Weighted clusters for the mixed-spin (1/2, 1) Heisenberg model on the square-kagome lattice, J = (0.3, 1)

Spins 1/2 (A sites) and 1 (B sites) sit on the infinite square-kagome lattice (corner-sharing triangles around squares and octagons). Its 2D cell has six sites (A1, A2, B1 to B4), and B2(0,1) is B2 shifted by (0,1) cells. Each cell's twelve bonds form two symmetry classes:
class 1, J₁ = 0.3: A1–B1, A1–B2(0,1), A1–B3, A1–B4(0,1), A2–B1(−1,0), A2–B2(−1,0), A2–B3, A2–B4 (making a connected net)
class 2, J₂ = 1: B1–B2, B1–B3, B2–B4, B3–B4 (making squares)
H = Σ J Sᵢ·Sⱼ counts each bond once, with ħ = 1. Bound the ground-state energy per site, e.

Bounds are rounded outwards (lower ones down, upper ones up). Gaps and percentages come from the printed numbers.

Let c₁, c₂ be the means of ⟨S·S⟩ over each class. Then e = 0.4 c₁ + (2/3)c₂. Adding angular momenta shows 2c₂ ≥ −3 on a two-arm star (B1, B2, B3) and 2c₁ + c₂ ≥ −2 on a triangle (A1, B1, B3). Multiplying by 7/30 and 0.2 and summing gives e ≥ −1.1000.

Any state bounds e from above. These repeat a unit along the given cell vectors, perhaps with commuting or disjoint gates on top, so that interval arithmetic can evaluate them on the infinite lattice.
optimized unit | repeated by | e ≤
six unentangled spins | (1,0) (0,1) | −0.6741
six spins with 12 commuting gates exp(−iθSᶻSᶻ), one a bond, in local axes | (1,0) (0,1) | −0.8624
two 6-site clusters | (1,1) (1,−1) | −1.0058
two 6-site clusters joined by four 3-site gates | (1,1) (1,−1) | −1.0074

For Anderson's cluster bound, spread one cell's total couplings, 2.4 for c₁ and 4 for c₂, over the matching terms in a cluster, to make an operator W. Averaged over its symmetry copies, ⟨W⟩ = 6e in the ground state, so e ≥ λ/6 for its lowest eigenvalue λ. The weights can be tuned, and other terms added with weights that cancel over equivalent places, since neither changes that average. These are six of 47 clusters tried with tuned weights, each the best trade-off of bound and simplicity in its size range, except V, picked as a weaker contrast:
I, a class-1 bond with two of its five neighbours: A1, B1, B3, B2
II, B1 with its four neighbours: B1, B2, B3, A1, A2(1,0)
III, a class-2 square with its four neighbours: B1, B2, B4, B3, A1, A2, A1(0,−1), A2(1,0)
IV, a triangle with four of its six neighbours and two further sites: A1, B1, B3, B2, B4, A2, A2(1,0), B1(−1,0), B3(1,0)
V, A1 with its four neighbours and four further sites: A1, B1, B3, B2(0,1), B4(0,1), A2, A2(1,0), A2(0,1), A2(1,1)
VI, B1 with its four neighbours and seven further sites: B1, B2, B3, B4, A1, A2(1,0), A2, A1(0,−1), B4(1,0), B4(0,1), A2(0,1), A1(1,−1)

The table has certified lower bounds on e, with the number of free weights in brackets. The gap is from a row's best bound to the best trial state's energy, relative to that energy's magnitude, 1.0074.
cluster | sites | bonds by class | equal weights | tuned weights | added pair terms | added four-site terms | gap | seconds
I | 4 | 2+2 | −1.0811 | −1.0250 (2) | −1.0248 (3) | none free | 1.7% | <0.1
II | 5 | 4+2 | −1.0711 | −1.0145 (1) | none free | none free | 0.70% | <0.1
III | 8 | 8+4 | −1.0111 | none free | none free | none free | 0.37% | <0.1
IV | 9 | 8+4 | −1.1040 | −1.0111 (5) | −1.0111 (9) | −1.0110 (33) | 0.36% | 0.9
V | 9 | 8+2 | −1.3672 | −1.3334 (1) | none free | none free | 32% | 0.1
VI | 12 | 12+4 | −1.1357 | −1.0110 (6) | −1.0110 (17) | not run | 0.36% | 17
On IV, tuned weights close 96% of the gap from −1.1040, added pair terms none and added four-site terms 0.10%. The 8 sites of III beat the 9 of V by 0.3223.

Number the sites of III from 1 to 8. Equal weights put 0.3 for c₁ on 1–5, 1–8, 2–7, 2–8, 3–6, 3–7, 4–5, 4–6; 1 for c₂ on 1–2, 1–4, 2–3, 3–4. For total Sᶻ = 0, 1, 2, 3, 4, W's lowest levels are −6.0660, −6.0434, −6.0192, −4.7068, −2.4018, and no other sector goes below the least of them. Interval Cholesky factorization proves W ≥ −6.0661, so e ≥ −1.0111.

The best lower bound is the table's entry for IV with added four-site terms, whose certificate isn't printed. So −1.0110 ≤ e ≤ −1.0074, which is 0.3333 to 0.3369 below the unentangled state's −0.6741. Diagonalizing 12 sites with periods (1,1) (1,−1) gives an uncertified −1.0109.
uncertified mean | optimum of cluster IV | best trial state | difference × coefficient in e
c₁ | −0.0574 | −0.0385 | 0.0076
c₂ | −1.4821 | −1.4880 | −0.0039
The last column adds up to 0.0037, which differs from cluster IV's gap of 0.0036 owing to rounding.

Reusing cluster III, without added terms, at other values of J₁ gives these bounds, beside its uncertified means:
J₁ | e ≥ | c₁ | c₂
−0.3 | −1.0091 | 0.04 | −1.49
−0.1 | −1.0011 | 0.02 | −1.50
0.1 | −1.0012 | −0.02 | −1.50
0.5 | −1.0324 | −0.10 | −1.44
0.7 | −1.0670 | −0.16 | −1.38
1.1 | −1.1848 | −0.29 | −1.13
Used as a trial state at another J₁, the original ground state has energy e + ((4/3)c₁)(J₁ − 0.3), which can't be below that row's bound. Since e ≤ −1.0074, J₁ = 0.5 gives c₁ ≥ (−1.0324 + 1.0074)/(4/15) ≥ −0.094 and J₁ = 0.1 gives c₁ ≤ (−1.0012 + 1.0074)/(−4/15) ≤ −0.023.